Laser alignment of 4-acetylpyridine at 20 GW/cm²

Treat 4-acetylpyridine (SMILES CC(=O)c1ccncc1), with the dihedral O–C–C–C near 0°, as a rigid rotor with polarizabilities 17.34, 15.01 and 8.11 Å³ along its principal axes of inertia a, b and c (B3LYP/def2-SVPD), in a linearly polarized, nonresonant laser. With no angular momentum about the polarization, a state is a function of the polarization's direction n = (x, y, z) in that frame. In GHz, with L = −i n×∇ on the unit sphere, rounded rotational constants, a coupling of 0.3163 per Å³·GW/cm² and an isotropic shift dropped,

H = 3.82 L_x² + 1.2 L_y² + 0.919 L_z² − 58.4x² − 43.6y².

Ignoring nuclear spin, bound the ground level E, the distance δ to the lowest level that is odd under n → −n, and the alignment ⟨x²⟩. All claims are about this model, not about experiment.

Bounds, including derived ones, are rounded outwards (lower ones down, upper ones up). Percentages come from the printed numbers.

Write X = x², Y = y² and Z = z², so that X + Y + Z = 1. Since ‖(iL_x − w·yz)ψ‖² ≥ 0, L_x² ≥ w(Z − Y) − w²YZ for any real w, and cyclically for the other axes. The choices w = (−2.06, 6, −3.94) give

3.82 L_x² ≥ −7.8692(Z − Y) − 16.210552YZ,
1.2 L_y² ≥ 7.2(X − Z) − 43.2ZX,
0.919 L_z² ≥ −3.62086(Y − X) − 14.2661884XY,

so H ≥ U ≈ −47.5791X − 39.3517Y − 15.0692Z − 16.2106YZ − 43.2ZX − 14.2662XY. A quadratic on a triangle is lowest at a corner, or at a stationary point of an edge or of the inside. The corners give −47.5791, −39.3517 and −15.0692, and the stationary points −48.2405 at (0.876, 0, 0.124), −48.2182 at (0.788, 0.212, 0) and −48.2899 at (0.821, 0.106, 0.073). Hence E ≥ −48.290, where the potential alone gives −58.4.

The table shows what each square is worth, with the other w's optimized again. If the w's add to zero, U is the local energy of the exponential of a quadratic form, as in Barta's method. Slack is the distance to the best upper bound below, −47.350649424, relative to the zero-point energy 11.0.

choice | bound | slack
all three free | −48.290 | 8.5%
sum zero: (−2.06, 6, −3.94) | −48.290 | 8.5%
without 3.82 L_x² | −48.79 | 13%
without 1.2 L_y² | −53.37 | 55%
without 0.919 L_z² | −50.44 | 28%

Here the third free parameter gains almost nothing over Barta's form.

From above, |x|⁴ has ⟨x²⟩ = 9/11 and energy 2.119·16/7 − 58.4·9/11 − 43.6/11, so E ≤ −46.902, too high by 4.1% of the zero-point energy. To converge, keep the spherical harmonics of one parity up to degree J (Ritz's upper bound), and among the rest replace the potential by −58.4. That lowers H and leaves only degree J + 2 coupled, while higher degrees lie above 0.919(J + 4)(J + 5) − 58.4.

J (even, odd) | E | odd level | δ | time
0, 1 | [−59, −34] | [−55, −41] | [−21, 18] | 10 ms
2, 3 | [−50.1, −45.4] | [−48.0, −46.7] | [−2.6, 3.4] | 20 ms
4, 5 | [−47.44, −47.22] | [−47.341, −47.306] | [−0.13, 0.14] | 20 ms
6, 7 | [−47.3519, −47.3472] | [−47.32992, −47.32939] | [0.0172, 0.0226] | 20 ms
8, 9 | [−47.350659, −47.350609] | [−47.3298058, −47.3298018] | [0.020803, 0.020858] | 30 ms
10, 11 | [−47.35064947, −47.35064918] | [−47.329805189, −47.329805170] | [0.0208439, 0.0208443] | 50 ms
12, 13 | [−47.350649428, −47.350649424] | [−47.329805187, −47.329805184] | [0.0208442, 0.0208443] | 70 ms

This passes the three squares at J = 4. Without the laser δ would be 2.119, so it is now 0.0098 of that. E is concave in the coefficient 58.4 of −x², with slope −⟨x²⟩. It is at least −46.8643 at 57.8 and −47.8385 at 59, and at most −47.3506 midway. So (−46.8643 + 47.3506)/0.6 ≤ ⟨x²⟩ ≤ (−47.3506 + 47.8385)/0.6, and the a axis of 4-acetylpyridine has 0.8105 ≤ ⟨x²⟩ ≤ 0.8132. The last Ritz state has means (0.812, 0.111, 0.077) for (X, Y, Z), uncertified.

Gaps and ratios use the printed bounds unless stated. Intermediate decimals and uncertified values are each rounded from full precision.